The order of the low levels of Li₂He₂⁸⁺ (line, R = 1 bohr)

Two electrons move in the continuum around fixed nuclei: Li(1), He(1), He(2) and Li(2) lie on a line in that order, with spacing R, where R = 1. In atomic units Ĥ = h₁ + h₂ + 1/r₁₂, with h = −∇²/2 − 3/r_Li(1) − 2/r_He(1) − 2/r_He(2) − 3/r_Li(2). Energies omit the nuclear repulsion, 4/1 + 2·6/1 + 2·6/2 + 9/3 = 25. The point group is D∞h, of whose rotations about the z axis only multiples of 45° are used to sort the states. Levels are numbered 1¹Σg⁺, 2¹Σg⁺, … in each sector. How much of their order can be proved?

Bounds are rounded outwards (lower ones down, upper ones up). Gaps come from the printed numbers.

The states of h below −2.35 are counted by the eigenvalues above 1 of its Birman–Schwinger kernel. Expanding that in 2024 Sturmians, with a bound on the rest, shows that eigenvalue number 27 is at most 0.987, so there are only 26: 6×σg + 4×σu + 3×πu + 2×πg + δg + δu + φu. Gaussian orbitals |i⟩ approximate those, and πg + πu + 2×σg + σu more allow for correlation. Bounds on their residuals prove h ≥ Σ eᵢ|i⟩⟨i| − 2.35(1 − P), where P projects on all 33. These are the main ones used below, with their radius about the centre of charge, their mean inverse distance from each kind of centre (which shows where they sit) and their e:

orbital | √⟨r²⟩ | ⟨1/r_Li(1)⟩ | ⟨1/r_He(1)⟩ | e
1σg | 1.16 | 1.17 | 1.32 | −9.159
1σu | 1.41 | 1.53 | 0.98 | −8.797
2σg | 1.26 | 1.28 | 1.25 | −7.655
2σu | 1.21 | 1.06 | 1.51 | −6.073
1πu | 1.3 | 0.63 | 0.91 | −5.231
1πg | 1.7 | 0.70 | 0.73 | −4.459

Without repulsion a configuration has its bare energy, the sum of its e. A state with an electron outside P is only known to lie above −9.159 − 2.35 = −11.509, a ceiling on every bound from these orbitals. Bazley's projection restores part of the repulsion: by Cauchy–Schwarz, 1/r₁₂ is at least the operator that is (Q r₁₂ Q)⁻¹ on a set Q of configurations and 0 elsewhere, so that replacement lowers every level. Here Q holds all 1089 products, and the true Ĥ in the same space gives upper bounds (34 s). Each gap is relative to the level's distance below the one-electron ion at −9.156.

level | leading configuration (uncertified) | its bare energy | lower | upper | gap
1¹Σg⁺ | (1σg)² 78% | −9.159 − 9.159 = −18.318 | −17.582 | −17.562 | 0.24%
1³Σu⁺ | 1σg 1σu 98% | −9.159 − 8.797 = −17.956 | −17.477 | −17.469 | 0.096%
1¹Σu⁺ | 1σg 1σu 89% | −9.159 − 8.797 = −17.956 | −16.782 | −16.686 | 1.3%
2¹Σg⁺ | (1σu)² 64% | −8.797 − 8.797 = −17.594 | −16.624 | −16.531 | 1.3%
1³Σg⁺ | 1σg 2σg 98% | −9.159 − 7.655 = −16.814 | −16.146 | −16.128 | 0.26%
2³Σu⁺ | 1σu 2σg 97% | −8.797 − 7.655 = −16.452 | −15.828 | −15.808 | 0.30%
3¹Σg⁺ | 1σg 2σg 79% | −9.159 − 7.655 = −16.814 | −15.678 | −15.528 | 2.4%
2¹Σu⁺ | 1σu 2σg 76% | −8.797 − 7.655 = −16.452 | −15.446 | −15.317 | 2.1%
4¹Σg⁺ | (2σg)² 83% | −7.655 − 7.655 = −15.310 | −14.468 | −14.382 | 1.6%
3³Σu⁺ | 1σg 2σu 98% | −9.159 − 6.073 = −15.232 | −14.467 | −14.420 | 0.89%
2³Σg⁺ | 1σu 2σu 98% | −8.797 − 6.073 = −14.870 | −14.171 | −14.126 | 0.91%
3¹Σu⁺ | 1σg 2σu 83% | −9.159 − 6.073 = −15.232 | −14.118 | −13.914 | 4.3%
5¹Σg⁺ | 1σu 2σu 80% | −8.797 − 6.073 = −14.870 | −13.817 | −13.634 | 4.1%
1³Πu | 1σg 1πu 96% | −9.159 − 5.231 = −14.390 | −13.747 | −13.725 | 0.48%
1¹Πu | 1σg 1πu 93% | −9.159 − 5.231 = −14.390 | −13.682 | −13.639 | 0.96%
1¹Πg | 1σu 1πu 83% | −8.797 − 5.231 = −14.028 | −13.451 | −13.436 | 0.35%
1³Πg | 1σu 1πu 90% | −8.797 − 5.231 = −14.028 | −13.447 | −13.433 | 0.33%
4³Σu⁺ | 2σg 2σu 98% | −7.655 − 6.073 = −13.728 | −13.065 | −13.027 | 0.98%
2³Πg | 1σg 1πg 88% | −9.159 − 4.459 = −13.618 | −12.968 | −12.937 | 0.82%

The same calculation puts every other level at −12.890 or above, so exactly 8·1 + 2·2 + 6·3 + 3·6 = 48 states lie lower, counting each level's spin and spatial degeneracy. The proved order is 1¹Σg⁺ < 1³Σu⁺ < 1¹Σu⁺ < 2¹Σg⁺ < 1³Σg⁺ < 2³Σu⁺ < 3¹Σg⁺ < 2¹Σu⁺ < {4¹Σg⁺, 3³Σu⁺} < 2³Σg⁺ < 3¹Σu⁺ < {5¹Σg⁺, 1³Πu, 1¹Πu} < {1¹Πg, 1³Πg} < 4³Σu⁺ < 2³Πg, with chains of overlapping enclosures in braces. Within braces, 1³Πu lies below 1¹Πu. Repulsion puts 2³Σg⁺ below 3¹Σu⁺, although 1σu 2σu starts 0.362 above 1σg 2σu.

Separate Temple–Lehmann bounds with correlated Gaussians narrow 1¹Σg⁺ to [−17.564404, −17.564210], 1³Σu⁺ to [−17.4701423, −17.4700786] and 1¹Σu⁺ to [−16.697793, −16.697585].

Where one configuration makes up at least half of both a triplet and a singlet of the same symmetry, the best of these enclosures test Hund's rule. The means are those of the pure configuration in each spin:

configuration | levels | ⟨r₁₂⟩ | ⟨1/r₁₂⟩ | singlet − triplet | lower level
1σg 1σu | 1³Σu⁺, 1¹Σu⁺ | 2.25, 0.949 | 0.502, 1.46 | [0.7722856, 0.7725573] | triplet
1σg 2σg | 1³Σg⁺, 3¹Σg⁺ | 1.62, 1.38 | 0.707, 1.28 | [0.450, 0.618] | triplet
1σu 2σg | 2³Σu⁺, 2¹Σu⁺ | 2.00, 1.30 | 0.653, 1.26 | [0.362, 0.511] | triplet
1σg 2σu | 3³Σu⁺, 3¹Σu⁺ | 1.51, 1.43 | 0.812, 1.20 | [0.302, 0.553] | triplet
1σu 2σu | 2³Σg⁺, 5¹Σg⁺ | 1.71, 1.55 | 0.734, 1.12 | [0.309, 0.537] | triplet
1σg 1πu | 1³Πu, 1¹Πu | 1.68, 1.55 | 0.703, 0.842 | [0.043, 0.108] | triplet
1σu 1πu | 1³Πg, 1¹Πg | 1.80, 1.78 | 0.656, 0.716 | [−0.018, 0.011] | undecided